Weighted cluster bounds for the Hubbard model on a two-dimensional net with four-rings, 10-rings and five sites per cell at n = 1

Spin-½ electrons move on an infinite two-dimensional lattice with sites A, B, C, D and E in each cell. Each cell's bonds, with the far end's cell offset in brackets, are of four types:
  α: A–C, A–C(1,0)
  β: B–C, C–E
  γ: B–D, D–E
  δ: B–E(1,1)
Coordination numbers are 2 for A and D, 3 for B and E, and 4 for C.

  H = −Σ_bonds t T_ij + Σ_sites (U/2) q_i²,

with T_ij = Σ_σ (c†_iσ c_jσ + h.c.) and q_i = n_i − 1. Here t = 1 and U = 12. There is n = 1 electron per site, and e is the ground-state energy per site. How well do clusters of 2 to 8 sites, and stars, bound e from below?

Bounds are rounded outwards (lower ones down, upper ones up), and levels are rounded down unless marked “about”. Gaps and percentages come from the printed numbers.

Single bonds. Sharing each site's terms equally among its bonds writes H as a sum of two-site operators h.
  α, 2 per cell (1 = A, 2 = C): h = −T_12 + 3 q_1² + 1.5 q_2². With N = 0 to 4 electrons the lowest levels are 4.5, 1, 2.25 − 0.25√145 ≥ −0.7604, 1 and 4.5.
  β, 2 per cell (1 = B, 2 = C): h = −T_12 + 2 q_1² + 1.5 q_2². The levels are 3.5, 1.75 − 0.25√17 ≥ 0.7192, 1.75 − 0.25√113 ≥ −0.9076, 1.75 − 0.25√17 ≥ 0.7192 and 3.5.
  γ, 2 per cell (1 = B, 2 = D): h = −T_12 + 2 q_1² + 3 q_2². The levels are 5, 2.5 − 0.5√5 ≥ 1.3819, 2.5 − 0.5√41 ≥ −0.7016, 2.5 − 0.5√5 ≥ 1.3819 and 5.
  δ, 1 per cell (1 = B, 2 = E): h = −T_12 + 2(q_1² + q_2²). The levels are 4, 1, 2 − 2√2 ≥ −0.8285, 1 and 4.
The minima add, so e ≥ [2 × (−0.7604) + 2 × (−0.9076) + 2 × (−0.7016) − 0.8285]/5 ≥ −1.1136.

Stars. Give each site its own terms and half of each of its bonds. Its neighbours then enter through a single orbital 2, with hopping ½√(Σt²).
  A: Σt² = 2 × 1², so h = −√0.5 T_12 + 6 q_1², with lowest level 3 − √11 ≥ −0.3167 at N = 2.
  B and E: Σt² = 3 × 1², so h = −√0.75 T_12 + 6 q_1², with lowest level 3 − 2√3 ≥ −0.4642 at N = 2.
  C: Σt² = 4 × 1², so h = −T_12 + 6 q_1², with lowest level 3 − √13 ≥ −0.6056 at N = 2.
  D: Σt² = 2 × 1², so h = −√0.5 T_12 + 6 q_1², with lowest level 3 − √11 ≥ −0.3167 at N = 2.
So e ≥ [−0.3167 + 2 × (−0.4642) − 0.6056 − 0.3167]/5 ≥ −0.4335.

Upper bounds come from trial states. Uncorrelated sites, filled at random so as to minimize just the on-site terms, have energy 0. A Hartree–Fock state in a doubled cell (local spins up to 0.49, hardly any net spin) gives e ≤ −0.2292. Separate strips holding 13/14 of the bonds, in matrix-product states of bond dimension 120, give e ≤ −0.2635. A gap is the distance from a lower bound to −0.2635, relative to the energy 0.2635 gained over the uncorrelated sites.

Anderson's clusters. Averaging a ground state over the lattice's symmetries keeps its energy and gives equivalent terms equal means. The equivalent sites are B ~ E. So if a cluster operator h has the same total coefficient, for each type of term, as one cell of H, then 5e = ⟨h⟩, which is at least the lowest level λ of h over all sectors of particle number and Sᶻ. Particle–hole symmetry makes a chemical potential unnecessary. A cluster's means refer to the lowest state of h, or to a mixture if there are several. Several clusters (I, II, …) may share h, and then their λ add. In equal sharing, each of them counts once for every symmetric copy that it has per cell. The table gives the lower bound on e when each total is shared equally, and when the shares are optimized. Sites are named by position, so B10 is site B of cell (1,0).
row | sites | shape | bonds | largest sector | equal weights | optimized | gap | seconds
(a) | B00 C00 D00; A00 B00 C00; B00 C00 E11 | path; path; path | 1β 1γ; 1α 1β; 1β 1δ | 9 | −0.8252 | −0.6690 | 154% | 0.1
(b) | B00 D00 E11; A00 B00 C00 | path; path | 1γ 1δ; 1α 1β | 9 | −0.7051 | −0.6418 | 144% | <0.1
(c) | A00 B00 C00 D00; B00 C00 D00 E11 | path; star | 1α 1β 1γ; 1β 1γ 1δ | 36 | −0.6316 | −0.5168 | 96% | 0.1
(d) | B00 C00 D00 E11; A00 C00 A10 C10 | star; path | 1β 1γ 1δ; 3α | 36 | −0.6203 | −0.4491 | 70% | 0.1
(e) | A00 B00 C00 D00 E11 | tree | 1α 1β 1γ 1δ | 100 | −0.5928 | −0.4975 | 89% | <0.1
(f) | A00 B00 C00 D00 E00 E11 | 4-ring, two dangling sites | 1α 2β 2γ 1δ | 400 | −0.4876 | −0.4363 | 66% | 0.3
(g) | A00 A10 B10 C10 D10 E10 E21 | 4-ring, three dangling sites | 2α 2β 2γ 1δ | 1225 | −0.3829 | −0.3327 | 26% | 0.8
(h) | B00 A01 A11 B11 C11 D11 E11 E22 | 4-ring, four dangling sites | 2α 2β 2γ 2δ | 4900 | −0.3688 | −0.3228 | 23% | 3
Optimized, (g) with 7 sites beats every equal-weight row.

Number the sites as listed, from 1. Row (a) has bonds β 12, γ 13 in I, α 13, β 23 in II and β 12, δ 13 in III. Its optimized weights round to
  h on I = −0.77 T_12 − 2 T_13 + 6.09 q_1² − 0.02 q_2² + 6 q_3².
  h on II = −2 T_13 − 0.77 T_23 + 6 q_1² − 0.02 q_2² + 6.03 q_3².
  h on III = −0.46 T_12 − T_13 + 4.55 q_1² + 1.38 q_3² − 0.01 q_2².
With 0, 1, 2, … electrons the lowest levels are about 12.07, 3.99, −1.324, −1.326, −1.324, 3.99, 12.07 on I; 12.01, 3.96, −1.329, −1.332, −1.329, 3.96, 12.01 on II; 5.92, 1.04, −0.686, −0.687, −0.686, 1.04, 5.92 on III. The proved minima give e ≥ [−1.3261 − 1.3321 − 0.6874]/5 ≥ −0.6692. A separate certificate, not shown, has less rounded coefficients, and its own minima over all particle numbers give −0.6690.

Row (d) has bonds β 12, γ 13, δ 14 in I and α 12 14 34 in II. Its optimized weights round to
  h on I = −2 T_12 − 2 T_13 − T_14 + 12.05 q_1² − 0.05 q_4² + 2.51 q_2² + 6 q_3².
  h on II = −0.65 T_12 − T_14 − 0.35 T_34 + 5.91 q_1² + 0.09 q_3² + 0.23 q_2² + 3.26 q_4².
The levels are about 20.51, 7.44, 1.01, −1.607, −1.606, −1.607, 1.01, 7.44, 20.51 on I; 9.49, 3.18, −0.22, −0.49, −0.639, −0.49, −0.22, 3.18, 9.49 on II. The proved minima give e ≥ [−1.6069 − 0.6390]/5 ≥ −0.4492. A separate certificate with less rounded coefficients gives −0.4491.

Row (f) has bonds α 13, β 23 35, γ 24 45, δ 26. Its optimized weights round to
  h = −2 T_13 − 1.4 T_23 − 0.6 T_35 − 1.48 T_24 − 0.52 T_45 − T_26 + 6 q_1² + 11.57 q_2² + 0.57 q_5² − 0.14 q_6² + 6 q_3² + 6 q_4².
The levels are about 30.00, 17.66, 9.52, 3.45, −1.61, −2.183, −2.181, −2.183, −1.61, 3.45, 9.52, 17.66, 30.00. The proved minimum gives e ≥ −2.1827/5 ≥ −0.4366. A separate certificate with less rounded coefficients gives −0.4363.

Row (h) has bonds α 25 35, β 45 57, γ 46 67, δ 17 48. In its certificate, h is the sum over rows of the coefficient times the average of the operators.
operators | equal share | mean at equal shares (uncertified) | optimized coefficient, rounded
q_i² on B and E, total 12:
  q_1², q_8² | 1/2 | 0.02 | −0.09
  q_4², q_7² | 1/2 | 0.07 | 12.09
The terms that leave no choice add −2(T_25 + T_35)/2 − 2(T_45 + T_57)/2 − 2(T_46 + T_67)/2 − (T_17 + T_48)/2 + 6(q_2² + q_3²)/2 + 6 q_5² + 6 q_6².
The levels are about 30.00, 21.85, 14.59, 9.24, 4.26, 1.01, −1.570, −1.612, −1.614, −1.612, −1.570, 1.01, 4.26, 9.24, 14.59, 21.85, 30.00. The proved minimum gives e ≥ −1.6140/5 = −0.3228. Equal weights let ⟨q_4²⟩ exceed ⟨q_1²⟩ by 0.05, and the optimum brings both to about 0.05.

Reweighting (h) gains 0.0460, or 44% of its gap at equal weights.

The gap 0.0593 of (h) splits among the terms of H by the difference of their uncertified means:
term | coefficient per site | mean in the bound | in the best trial state | part of the gap
T_ij on α bonds | −0.4 | 0.5854 | 0.3854 | 0.080
T_ij on β bonds | −0.4 | 0.3116 | 0.3443 | −0.013
T_ij on γ bonds | −0.4 | 0.4359 | 0.4355 | 0.0002
T_ij on δ bonds | −0.2 | 0.4686 | 0.2024 | 0.053
q_i² on A | 1.2 | 0.0345 | 0.0318 | −0.003
q_i² on B and E | 2.4 | 0.0491 | 0.0393 | −0.024
q_i² on C | 1.2 | 0.0842 | 0.0572 | −0.032
q_i² on D | 1.2 | 0.0365 | 0.0349 | −0.002

Result: −0.3228 ≤ e ≤ −0.2635, a gap of 23%. The lower bound comes from row (h), as worked above. The best mean-field energy found, −0.2292, is too high by 0.0343 to 0.0936.